Rydberg blockade on a ring of 40, at detuning Δ = 0.5

40 atoms are numbered around a ring, and atoms up to three places apart are blockaded. No such pair may be doubly excited. In units of half the Rabi frequency, H = −Σ σˣᵢ − Δk on the allowed configurations, where k counts excited atoms and Δ = 0.5. Bound the lowest energy E₀.

Bounds, including those on Hψ/ψ, ⟨k⟩ and the cliques' levels, are rounded outwards (lower ones down, upper ones up). Widths come from the printed bounds.

Keeping the blockade only inside the cliques {1,38,39,40}, {2,3,4,5}, {6,7,8,9}, {10,11,12,13}, {14,15,16,17}, {18,19,20,21}, {22,23,24,25}, {26,27,28,29}, {30,31,32,33}, {34,35,36,37} enlarges the space, which can only lower the energy. Each clique is then a superatom whose drive grows as √size, with lowest level −(0.5 + √(0.25 + 4×4))/2 > −2.266, so E₀ ≥ −10×2.266 = −22.66.

Off-diagonal elements are ≤ 0, so E₀ ≥ min Hψ/ψ for any ψ > 0 (Barta). The N(k) configurations with k excitations leave at most F(k) atoms free to be excited. Take ψ = 0.57ᵏ. Then Hψ/ψ (last column) is lowest for an excited set that leaves the most free:
k | N | such a set | F | −k/0.57 − 0.5k − 0.57F ≥
0 | 1 | {} | 40 | −22.8
1 | 40 | {1} | 33 | −21.07
2 | 660 | {1,5} | 29 | −21.04
3 | 5800 | {1,5,9} | 25 | −21.02
4 | 29,250 | {1,5,9,13} | 21 | −20.99
5 | 85,008 | {1,5,9,13,17} | 17 | −20.97
6 | 135,660 | {1,5,9,13,17,21} | 13 | −20.94
7 | 106,080 | {1,5,9,13,17,21,25} | 9 | −20.92
8 | 32,175 | {1,5,9,13,17,21,25,29} | 5 | −20.89
9 | 2200 | {1,5,9,13,17,21,25,29,33} | 1 | −20.86
10 | 4 | {1,5,9,13,17,21,25,29,33,37} | 0 | −22.55
So this ψ gives E₀ ≥ −22.80. From above, ψ = 0.5ᵏ weights the rows by N×0.25ᵏ, mostly k = 1 (2.6%), k = 2 (10.8%), k = 3 (23.8%), k = 4 (30.0%), k = 5 (21.8%), k = 6 (8.7%) and k = 7 (1.7%). The unrounded weights give ⟨k⟩ ≥ 3.904, so E₀ ≤ −(0.5 + 2/0.5)⟨k⟩ ≤ −17.56.

Now let ψ be any function of k. Barta gives E₀ ≥ −20.96 if every ratio r(k) = ψ(k+1)/ψ(k) has F(k)r(k) ≤ 20.96 − 0.5k − k/r(k−1). Rounding each down:
  r(0) = 20.96/40 → 0.524
  r(1) = (20.96 − 0.5 − 1/0.524)/33 → 0.5621
  r(2) = (20.96 − 1 − 2/0.5621)/29 → 0.5655
  r(3) = (20.96 − 1.5 − 3/0.5655)/25 → 0.5661
  r(4) = (20.96 − 2 − 4/0.5661)/21 → 0.5663
  r(5) = (20.96 − 2.5 − 5/0.5663)/17 → 0.5665
  r(6) = (20.96 − 3 − 6/0.5665)/13 → 0.5668
  r(7) = (20.96 − 3.5 − 7/0.5668)/9 → 0.5677
  r(8) = (20.96 − 4 − 8/0.5677)/5 → 0.5736
  r(9) = (20.96 − 4.5 − 9/0.5736)/1 → 0.7696
and finally 20.96 − 5 − 10/0.7696 ≈ 3.0 ≥ 0. This is a tridiagonal eigenproblem with squared off-diagonals (k+1)F(k) = 40, 66, 87, 100, 105, 102, 91, 72, 45, 10. Rayleigh's upper bound replaces F(k) by its mean (k+1)N(k+1)/N(k), giving 40, 66.0, 79.1, 80.7, 72.7, 57.5, 38.3, 19.4, 5.54, 0.182.

Barta's and Rayleigh's bounds, each optimized separately, with parameters counted after symmetry and widths relative to the 12.727 that driving provably gains below −5:
  ψ(k), from the two tridiagonal eigenvalues (10 parameters): [−20.9579, −17.5957], 26%
  × a factor per free atom (11 parameters, 2 s): [−18.2764, −17.7141], 4.4%
  × pair factors at distance 2 in the blockade graph (13 parameters, 2 s): [−17.9448, −17.7192], 1.8%
  eigenvector (all 396,878 configurations, 1 s): [−17.7271, −17.7270]

Eigenvectors also give E₀ ≥ −16.7767 at Δ = 0.25 and −18.7458 at 0.75. By concavity in Δ, the ground state's ⟨k⟩ lies between 4(17.727 − 16.7767) = 3.8012 and 4(18.7458 − 17.727) = 4.0752.